A donor and its image at an impenetrable interface

Let r₁ and r₂ be the distances from z = −2 and z = 2 on the axis. An electron is kept to z > 0, with ψ = 0 on the boundary and H = −½∇² − 0.25/r₁ − 1/r₂ (its own image is neglected), in effective atomic units. Enclose E, the lowest level with L_z = 0, in the 3D continuum.

Bounds are rounded outwards (lower ones down, upper ones up), as are the least and greatest ratios before they are added. Gaps come from the printed numbers.

Removing the wall and merging the charges gives E ≥ −25/32. Dropping the image and moving the wall up to the nucleus instead gives E ≤ −1/8.

With ξ, η = (r₁ ± r₂)/4 and ψ = f(ξ)g(η), 2r₁r₂(H − ε)ψ/ψ = α(ξ) + β(η), where
  αf = (1 − ξ²)f″ − 2ξf′ − (8εξ² + 5ξ)f,
  βg = (η² − 1)g″ + 2ηg′ + (8εη² − 3η)g.
For positive f and g that vanish at the wall, min α + min β ≥ 0 proves E ≥ ε, and max α + max β ≤ 0 proves E ≤ ε, since (H − ε)ψ/ψ then has one sign (Barta). Write ε = −p²/8. Put t = (ξ − 1)/(ξ + 1) in f and η = 1 − t in g, with derivatives in t from now on. The form f = e^(−pξ)(ξ + 1)^σ u(t), with σ = 2.5/p − 1, keeps α bounded. When a quotient's numerator and denominator are expanded in t^j(1 − t)^(n − j), it is a weighted mean of the ratios of their coefficients.

At p = 2.05:
  1681αu = −(1681t − 3362t² + 1681t³)u″ − (1681 − 16408.2t + 943t²)u′ + (5182.5025 − 81t)u,
  u = 54 + t,
  α = (278174.135 + 17216.7025t − 1024t²)/[1681(54 + t)],
  with ratios 278174.135/90774 ≈ 3.0645, 573564.9725/183229 ≈ 3.1303, 294366.8375/92455 ≈ 3.1839.
  βg = −(2t − t²)g″ − (2 − 2t)g′ − (7.2025 − 11.405t + 4.2025t²)g, and a finite β needs g″(1) = 0,
  g = (1 − t)(47 − 51t + 42t² − 20t³ + 9t⁴ − 3t⁵ + t⁶) = 47 − 98t + 93t² − 62t³ + 29t⁴ − 12t⁵ + 4t⁶ − t⁷,
  β = (−142.5175 + 159.3625t − 151.6775t² + 95.3875t³ − 31.4275t⁴ − 1.6975t⁵ − 23.24t⁶ + 24.0125t⁷ − 4.2025t⁸)/(47 − 51t + 42t² − 20t³ + 9t⁴ − 3t⁵ + t⁶),
  with ratios −142.5175/47 ≈ −3.0323, −980.7775/325 ≈ −3.0178, −3026.63/1001 ≈ −3.0236, −5449.045/1793 ≈ −3.0391, −6228.19/2044 ≈ −3.0471, −4610.375/1520 ≈ −3.0331, −2182.0625/721 ≈ −3.0264, −611/200 ≈ −3.0550, −76/25 ≈ −3.0400.
Since 3.064 − 3.055 > 0, E ≥ −0.5254.

At p = 2.02:
  10201αu = −(10201t − 20402t² + 10201t³)u″ − (10201 − 97978.08t + 5353t²)u′ + (29407.2004 − 576t)u,
  u = 1,
  α = (29407.2004 − 576t)/10201,
  with ratios 29407.2004/10201 ≈ 2.883, 28831.2004/10201 ≈ 2.826.
  βg = −(2t − t²)g″ − (2 − 2t)g′ − (7.0804 − 11.1608t + 4.0804t²)g,
  g = (1 − t)(41 − 44t + 36t² − 16t³ + 5t⁴) = 41 − 85t + 80t² − 52t³ + 21t⁴ − 5t⁵,
  β = (−120.2964 + 129.1304t − 137.266t² + 174.6128t³ − 210.8692t⁴ + 121.0904t⁵ − 20.402t⁶)/(41 − 44t + 36t² − 16t³ + 5t⁴),
  with ratios −120.2964/41 ≈ −2.934, −592.648/202 ≈ −2.934, −1296.06/431 ≈ −3.007, −1489.0752/508 ≈ −2.931, −1023.7688/348 ≈ −2.942, −402/132 ≈ −3.045, −64/22 ≈ −2.909.
Since 2.89 − 2.90 < 0, E ≤ −0.5100.

Polynomials fitted to flatten α and β do better, and are checked exactly. Numerical solutions guide the fits and each ε. The ranges are taken at ε ≈ E, and gaps are relative to the free level's binding 1/2 for charge 1.
degree | range of α | range of β | lower | upper | relative gap | seconds
2 | 3.7e-5 | 7.2 | −1.5 | 0.0 | 3.0 | 0.2
3 | 2.4e-6 | 0.59 | −0.60 | −0.48 | 0.24 | 0.2
4 | 1.7e-7 | 0.50 | −0.562 | −0.489 | 0.15 | 0.2
6 | 1.7e-9 | 0.014 | −0.5199 | −0.5180 | 0.0038 | 0.1
8 | 2.7e-11 | 4.3e-4 | −0.519011 | −0.518954 | 1.1e-4 | 0.2
11 | 9.4e-14 | 2.8e-6 | −0.51898301 | −0.51898264 | 7.4e-7 | 0.2
α and β approach the separation constants 2.995 and −2.995 (uncertified).

Varying the nucleus's z:
nucleus's z | lower | upper
1.4 | −0.46997 | −0.46996
1.8 | −0.50852 | −0.50851
2 | −0.51899 | −0.51898
2.8 | −0.53337 | −0.53336